Replacing the long-range repulsion in a 12-dot piece of the triangular lattice by a short-range lower bound

The dots, with one orbital each, lie on a triangular grid:

   1   2   3       4
 5   6   7   8   9  10
          11  12

The 20 nearest-neighbour bonds are 1–2–3, 5–6–7–8–9–10, 11–12, 1–5, 1–6, 2–6, 2–7, 3–7, 3–8, 4–9, 4–10, 7–11, 8–11, 8–12 and 9–12. The Hamiltonian is H = −t Σ hᵢⱼ + U Σ nᵢ↑nᵢ↓ + Σ Vᵢⱼnᵢnⱼ, where hᵢⱼ = Σσ (c†ᵢσ cⱼσ + h.c.) hops along a bond. Here t = 1 and U = 20, so energies are in units of t. The last sum has each pair of dots once. At r spacings apart, Vᵢⱼ is 8/r rounded to 0.01.

E₀ is the lowest energy of this finite extended Hubbard model with three electrons. How much of the repulsion can a short-range model keep, while staying below it as an operator?

Bounds are rounded outwards (lower ones down, upper ones up), and the uniform repulsion W is rounded down. Errors come from the printed numbers.

Up to one-body terms the repulsion is ½Σᵢⱼ Vᵢⱼnᵢnⱼ, with Vᵢᵢ = U. Some of its rows are:
dot 1: 20.00, 8.00, 4.00, 2.00, 8.00, 8.00, 4.62, 3.02, 2.22, 1.75, 3.02, 2.31
dot 2: 8.00, 20.00, 8.00, 2.67, 4.62, 8.00, 8.00, 4.62, 3.02, 2.22, 4.00, 3.02
dot 3: 4.00, 8.00, 20.00, 4.00, 3.02, 4.62, 8.00, 8.00, 4.62, 3.02, 4.62, 4.00
dot 4: 2.00, 2.67, 4.00, 20.00, 1.75, 2.22, 3.02, 4.62, 8.00, 8.00, 3.02, 4.00
dot 5: 8.00, 4.62, 3.02, 1.75, 20.00, 8.00, 4.00, 2.67, 2.00, 1.60, 3.02, 2.22
dot 6: 8.00, 8.00, 4.62, 2.22, 8.00, 20.00, 8.00, 4.00, 2.67, 2.00, 4.62, 3.02

Put xᵢ = nᵢ − ρᵢ, with ρ = (0.34, 0.11, 0.12, 0.35, 0.41, 0.18, 0.19, 0.23, 0.15, 0.5, 0.27, 0.15) rounded from the density of H's numerical ground state, so that Σxᵢ = 0; all eigenvalues below are on such neutral vectors. If V − W is positive semidefinite on them, dropping ½x·(V − W)x can only lower the energy. This is Onsager's argument, and it leaves the repulsion W and a one-body potential. The simpler model's ground state, tried in the full H, also gives an upper bound. A uniform on-site W can be as large as V's least eigenvalue, 9.047, whose charge pattern is (0.28, −0.44, 0.32, −0.08, −0.10, −0.07, 0.35, −0.58, 0.35, −0.12, 0.04, 0.06). With W = 9.04, the dropped term's mean in H's numerical ground state is spread over V's eigenvectors as follows.

eigenvalue v | ⟨x²⟩ along it | ½(v − 9.04)⟨x²⟩
9.047 | 0.1989 | 0.001
9.221 | 0.2017 | 0.018
9.650 | 0.2098 | 0.064
10.983 | 0.2412 | 0.234
11.870 | 0.3726 | 0.527
12.107 | 0.2280 | 0.350
13.412 | 0.2507 | 0.548
14.364 | 0.1770 | 0.471
19.139 | 0.1292 | 0.652
24.194 | 0.0410 | 0.311
33.843 | 0.0299 | 0.371

A small semidefinite program then chooses, for each of three ranges, a W that is positive semidefinite on neutral vectors and makes that mean nearly least, and V − W ⪰ 0 is checked exactly after rounding. The longest-ranged W is not shown. The table has each entry where some W isn't 0.

dot or pair | V | W on-site | W up to one bond
1 | 20.00 | 11.10 | 14.19
2 | 20.00 | 6.59 | 13.97
3 | 20.00 | 8.57 | 13.57
4 | 20.00 | 11.29 | 14.70
5 | 20.00 | 10.81 | 15.39
6 | 20.00 | 9.69 | 11.84
7 | 20.00 | 7.93 | 13.71
8 | 20.00 | 9.15 | 12.89
9 | 20.00 | 8.22 | 12.48
10 | 20.00 | 12.06 | 14.89
11 | 20.00 | 10.04 | 14.48
12 | 20.00 | 9.48 | 13.81
1–2 | 8.00 | 0 | 2.56
1–5 | 8.00 | 0 | 3.12
1–6 | 8.00 | 0 | 1.44
2–3 | 8.00 | 0 | 2.91
2–6 | 8.00 | 0 | 1.60
2–7 | 8.00 | 0 | 2.55
3–7 | 8.00 | 0 | 2.25
3–8 | 8.00 | 0 | 1.78
4–9 | 8.00 | 0 | 2.13
4–10 | 8.00 | 0 | 3.21
5–6 | 8.00 | 0 | 1.91
6–7 | 8.00 | 0 | 2.30
7–8 | 8.00 | 0 | 2.11
7–11 | 8.00 | 0 | 2.68
8–9 | 8.00 | 0 | 2.27
8–11 | 8.00 | 0 | 2.39
8–12 | 8.00 | 0 | 2.66
9–10 | 8.00 | 0 | 1.96
9–12 | 8.00 | 0 | 2.08
11–12 | 8.00 | 0 | 3.06

Each interacting model's energy is certified by Cholesky factorization in every spin sector, in about 0.06 s. The best determinant found gives 1.953, which is 0.165 above the last row's upper bound. Errors are measured from that bound, as shares of this correlation energy.

W | largest eigenvalue of V − W | dropped term's mean in H's state | Σ⟨nᵢ↑nᵢ↓⟩ in the simpler model | E₀ ≥ | E₀ ≤ | lower bound's error
none (Hartree) | 33.84 | 12.949 | 0.25 | −15.808 | 9.796 | 10664%
uniform on-site | 24.80 | 3.547 | 0.03 | −2.689 | 4.386 | 2713%
on-site | 24.06 | 2.568 | 0.04 | −2.161 | 4.996 | 2393%
up to one bond | 14.17 | 0.701 | 0.01 | 1.009 | 1.892 | 472%
up to two bonds | 1.56 | 0.233 | 0.003 | 1.547 | 1.796 | 146%
all of V | 0.00 | 0.000 | 0.003 | 1.787 | 1.788 | –

A lower bound loses the dropped mean plus whatever the simpler model gains by relaxing: in the row “on-site”, 2.568 + 1.381 = 3.949. Cutting V off in the fluctuations x, while keeping the one-body potential, isn't safe. Taking U alone or U and the bonds' Vᵢⱼ as W leaves least eigenvalues of −10.95 and −12.77 in V − W, and gives energies of about 8.932 and 1.962, both above E₀.